Quantum Max Cut on a graph with 11 vertices and 14 edges

On 11 qubits, hᵢⱼ = (1 − SWAPᵢⱼ)/2 projects on a singlet. Bound the top eigenvalue λ of Σ hᵢⱼ over the 14 edges 1–2, 1–5, 2–3, 2–11, 3–4, 4–5, 5–6, 6–7, 6–10, 7–8, 7–10, 8–9, 9–10, 10–11.

Bounds are rounded outwards (lower ones down, upper ones up). Percentages come from the printed bounds, and the share of λ that the matching achieves is rounded down.

Any state's score bounds λ from below. A maximum cut, {1,3,4,6,7,9,11} | {2,5,8,10}, misses 3–4, 6–7, and scores 12/2 as a product state. Singlets on the matching 2–11, 3–4, 5–6, 7–10, 8–9 leave 1/4 on the other edges, and score 5 + 9/4 = 7.25.

From above, a star of d edges has Σh ≤ (d+1)/2, so the positive parts of 2⟨h⟩ − 1 form a fractional matching. Its dual, yᵢ + yⱼ ≥ 1 with y = 1/2 on every vertex, gives λ ≤ (14 + 5.5)/2 = 9.75.

Squares of Hermitian operators are nonnegative, and expand by h² = h and {hᵢⱼ, hᵢₖ} = (hᵢⱼ + hᵢₖ − hⱼₖ)/2.
  (7 − 4(h₁,₂ + h₂,₁₁) − 2h₂,₃)² = 49 − 28(h₁,₂ + h₂,₁₁) − 16h₂,₃ − 4(h₁,₃ + h₃,₁₁) − 8h₁,₁₁, weight 1
  (6 − 2h₂,₃ − 5h₃,₄)² = 36 − 15h₂,₃ − 30h₃,₄ − 5h₂,₄, weight 1
  (2 − (h₁,₅ + h₄,₅ + h₅,₆))² = 4 − 2(h₁,₅ + h₄,₅ + h₅,₆) − 0.5(h₁,₄ + h₁,₆ + h₄,₆), weight 15
  (3 − 2(h₇,₈ + h₈,₉))² = 9 − 6(h₇,₈ + h₈,₉) − 2h₇,₉, weight 5
  (3 − 2(h₉,₁₀ + h₁₀,₁₁))² = 9 − 6(h₉,₁₀ + h₁₀,₁₁) − 2h₉,₁₁, weight 5
  (3 − 2(h₆,₇ + h₆,₁₀ + h₇,₁₀))² = 9 − 6(h₆,₇ + h₆,₁₀ + h₇,₁₀), weight 5
The weighted sum is ≥ 0, with constant 49 + 36 + 15×4 + 5×9 + 5×9 + 5×9 = 280. Dropping non-edges, each coefficient of −h should reach 30:
  1–2: 28, short by 2
  1–5: 15×2 = 30
  2–3: 16 + 15 = 31
  2–11: 28, short by 2
  3–4: 30
  4–5: 15×2 = 30
  5–6: 15×2 = 30
  6–7: 5×6 = 30
  6–10: 5×6 = 30
  7–8: 5×6 = 30
  7–10: 5×6 = 30
  8–9: 5×6 = 30
  9–10: 5×6 = 30
  10–11: 5×6 = 30
Since h ≤ 1, λ ≤ (280 + 4)/30 < 9.4667.

Diagonalization certifies 8.5345 ≤ λ ≤ 8.5346. Measured from the lower end, the stars are 14% off and these squares 11%. At level k of a hierarchy, a semidefinite program finds the best sum of squares of degree-k polynomials in Paulis or swaps:
  Pauli level 1 (55 moments): λ ≤ 12.0619, 41% off
  swap level 1 (1045 moments, 0.3 s): λ ≤ 8.7868, 3.0% off
  Pauli level 2 (1045 moments, 0.8 s): λ ≤ 8.6185, 0.98% off

Uncertified ⟨h⟩ at swap level 1 (in brackets, the top eigenstate): 0.65 (0.65) on 1–2, 0.64 (0.55) on 1–5, 0.49 (0.42) on 2–3, 0.72 (0.73) on 2–11, 0.87 (0.91) on 3–4, 0.49 (0.43) on 4–5, 0.74 (0.82) on 5–6, 0.59 (0.31) on 6–7, 0.34 (0.38) on 6–10, 0.68 (0.78) on 7–8, 0.49 (0.61) on 7–10, 0.76 (0.69) on 8–9, 0.66 (0.69) on 9–10, 0.67 (0.56) on 10–11. The relaxation puts 17.654 on the 55 pairs within {1…11}, where a total spin ≥ 1/2 allows (11 − 1)(11 + 3)/8 = 17.5. That constraint alone gives 8.7771, closing 4% of the gap. Summed before rounding, the relaxation puts 3.134 on 1–2, 1–5, 2–3, 3–4, 4–5, whose top eigenvalue is ≈ 3.118. That constraint alone gains almost nothing.

By the printed squares alone, the matching achieves 7.25/9.4667 ≥ 76.5% of λ. With an integral matching the star formula would read (14 + 5)/2 = 9.5, and the squares prove that too.